Ground-state bootstrap of coupled anharmonic modes

On the whole of ℝ⁴, with ħ = 1, H = ½(p_x² + p_y² + p_z² + p_w²) + V and
  V = x⁴ − 0.5y² + y⁴ + 0.5z² + 0.1z⁴ + 0.5w⁴ + 0.1zw − 0.1xyz² − 0.25y²z.
Bound the ground energy E₀ on both sides.

Bounds, including derived ones, are rounded outwards (lower ones down, upper ones up). Widths and growth factors come from the printed numbers.

The ground state is invariant under (x, y) → (−x, −y). The partial derivatives of V are
  V_x = 4x³ − 0.1yz²
  V_y = −0.1xz² + 4y³ − 0.5yz − y
  V_z = −0.2xyz + 0.4z³ − 0.25y² + z + 0.1w
  V_w = 2w³ + 0.1z
Stationarity, ⟨[H, O]⟩ = 0, gives
  O = xp_x: ⟨p_x²⟩ = 4⟨x⁴⟩ − 0.1⟨xyz²⟩
  O = yp_y: ⟨p_y²⟩ = −0.1⟨xyz²⟩ + 4⟨y⁴⟩ − 0.5⟨y²z⟩ − ⟨y²⟩
  O = zp_z: ⟨p_z²⟩ = −0.2⟨xyz²⟩ + 0.4⟨z⁴⟩ − 0.25⟨y²z⟩ + ⟨z²⟩ + 0.1⟨zw⟩
  O = wp_w: ⟨p_w²⟩ = 2⟨w⁴⟩ + 0.1⟨zw⟩
  O = p_z: −0.2⟨xyz⟩ + 0.4⟨z³⟩ − 0.25⟨y²⟩ + ⟨z⟩ + 0.1⟨w⟩ = 0
  O = p_w: 2⟨w³⟩ + 0.1⟨z⟩ = 0
So E₀ = ⟨ε⟩, with ε = 3x⁴ − 0.3xyz² + 3y⁴ + 0.3z⁴ + 1.5w⁴ − 0.625y²z − y² + z² + 0.2zw.

Every state has ⟨O†O⟩ ≥ 0, and the ground state also has ⟨O†[H, O]⟩ ≥ 0, as O cannot lower its energy. For O = ∂_x + W, with a polynomial W, these are ⟨P⟩ ≥ 0 and ⟨N⟩ ≥ 0, where
  P = xV_x + W² − W_x, N = ½V_xx − 2WV_x + 0.5|∇W|², and likewise in the other variables.

From below:
  O = ∂_x + 1.3x: P₁ = 4x⁴ − 0.1xyz² + 1.69x² − 1.3
  O = ∂_y + y: P₂ = −0.1xyz² + 4y⁴ − 0.5y²z − 1
  O = ∂_z + 1.1z − 0.2y²: P₃ = −0.2xyz² + 0.04y⁴ + 0.4z⁴ − 0.69y²z + 2.21z² + 0.1zw − 1.1
  O = ∂_w + w: P₄ = 2w⁴ + 0.1zw + w² − 1
  ε − 0.5P₁ − 0.5P₂ − 0.5P₃ − 0.5P₄ = x⁴ − 0.1xyz² + 0.98y⁴ + 0.1z⁴ + 0.5w⁴ − 0.03y²z − 0.845x² − y² − 0.105z² + 0.1zw − 0.5w² + 2.2
This equals 1.48 + Σ vᵀGv, where the positive pivots of G's Gaussian elimination show that it is a sum of squares:
  v = (w², zw, z², y², x², 1), G = [0.5, 0, −0.03, 0, 0, −0.25; 0, 0.06, 0, 0, 0, 0.05; −0.03, 0, 0.1, −0.03, −0.03, −0.0525; 0, 0, −0.03, 0.98, 0, −0.51; 0, 0, −0.03, 0, 1, −0.4225; −0.25, 0.05, −0.0525, −0.51, −0.4225, 0.72], pivots ≈ 0.50, 0.060, 0.098, 0.97, 0.99, 0.014
  v = (yz, xz, y), G = [0.06, −0.05, −0.015; −0.05, 0.06, 0; −0.015, 0, 0.02], pivots ≈ 0.060, 0.018, 0.0077
Hence E₀ ≥ 1.48.

From above:
  O = ∂_x + 2.6x: N₅ = −20.8x⁴ + 0.52xyz² + 6x² + 3.38
  O = ∂_y + 2.8y: N₆ = 0.56xyz² − 22.4y⁴ + 2.8y²z + 11.6y² − 0.25z + 3.42
  O = ∂_z + 1.3z: N₇ = 0.52xyz² − 1.04z⁴ + 0.65y²z − 0.1xy − 2z² − 0.26zw + 1.345
  O = ∂_w + 2.1w: N₈ = −8.4w⁴ − 0.42zw + 3w² + 2.205
  −ε − 0.19N₅ − 0.16N₆ − 0.44N₇ − 0.24N₈ + 0.03V_z = 0.952x⁴ − 0.1172xyz² + 0.584y⁴ + 0.1576z⁴ + 0.516w⁴ − 0.006xyz − 0.109y²z + 0.012z³ − 1.14x² + 0.044xy − 0.8635y² − 0.12z² + 0.0152zw − 0.72w² + 0.07z + 0.003w − 2.3104
This equals −3.3 + vᵀGv:
  v = (w², z², y², xy, x², w, z, 1), G = [0.516, 0, 0, 0, 0, 0, 0, −0.37; 0, 0.1576, 0, −0.0586, 0, 0, 0.006, −0.07; 0, 0, 0.584, 0, −0.02, 0, −0.0545, −0.43175; 0, −0.0586, 0, 0.04, 0, 0, −0.003, 0.022; 0, 0, −0.02, 0, 0.952, 0, 0, −0.57; 0, 0, 0, 0, 0, 0.02, 0.0076, 0.0015; 0, 0.006, −0.0545, −0.003, 0, 0.0076, 0.02, 0.035; −0.37, −0.07, −0.43175, 0.022, −0.57, 0.0015, 0.035, 0.9896], pivots ≈ 0.52, 0.16, 0.58, 0.018, 0.95, 0.020, 0.012, 0.012
Hence E₀ ≤ 3.3.

Give weight 1 to x, y, z and w and weight 2 to each momentum. Both conditions, for all O up to a total weight, and stationarity, for products of two such O, form a semidefinite program in the moments. Its least and greatest ⟨H⟩ bound E₀, and its duals are checked exactly. The width between the bounds is relative to the zero-point energy, E₀ − min V ≈ 2.33.

constraints | free moments | lower | upper | width | seconds
⟨V⟩ with position moments only | 37 | −0.0654 | none | — | 0.03
weight 2, without ⟨O†[H, O]⟩ ≥ 0 | 33 | 1.60 | none | — | 0.05
weight 2 (19 operators) | 53 | 1.60 | 3.25 | 0.71 | 0.1
weight 3 (55 operators) | 205 | 2.2606 | 2.354 | 0.040 | 5

Trial states give E₀ ≤ 2.2698 (Hartree product) and E₀ ≤ 2.2682 (15 oscillator states a variable).

With constraints left out at weight 3, each bound's distance from the opposite end of the best interval, [2.2606, 2.2682], grows by the factor in brackets:

restriction | lower | upper
no O above weight 2 mixes variables | 2.220 (×6.3) | 2.360 (×1.1)
no O above weight 2 mixes three variables | 2.2605 (×1.0) | 2.355 (×1.0)
⟨O†[H, O]⟩ ≥ 0 only to weight 2, stationarity kept | 1.60 (×88) | 3.25 (×11)
no O of weight 3 acts on w | 2.10 (×22) | 2.59 (×3.5)

The same constraints bound other means. The further columns are uncertified.

mean of | certified at weight 3 | a loose optimum at weight 2, without ⟨O†[H, O]⟩ ≥ 0 | Hartree product state
z | [0.050, 0.061] | 0.082 | 0.056
w | [−0.018, 0.012] | −0.0027 | −0.0030
x² | [0.275, 0.293] | 0.40 | 0.29
y² | [0.308, 0.343] | 0.51 | 0.33
z² | [0.4129, 0.4183] | 0.47 | 0.42
w² | [0.346, 0.368] | 0.50 | 0.36
xy | [−0.011, 0.016] | 0.0084 | 0 within 10⁻⁴
zw | [−0.0165, −0.0074] | −0.022 | −0.00017
y²w² | [0.106, 0.145] | 0.25 | 0.12

The covariance of x and y is in [−0.011, 0.016], which leaves its sign open. O = 0.06x + y + 0.07yz has zero mean, ⟨O[H, O]⟩ ≤ 0.508 and ⟨O²⟩ ≥ 0.3136, so E₁ − E₀ ≤ 1.620 (diagonalization gives 1.199). The variance of x is at least 0.275, so the dipole sum rule makes its polarizability at least 4 × 0.275² ≥ 0.302.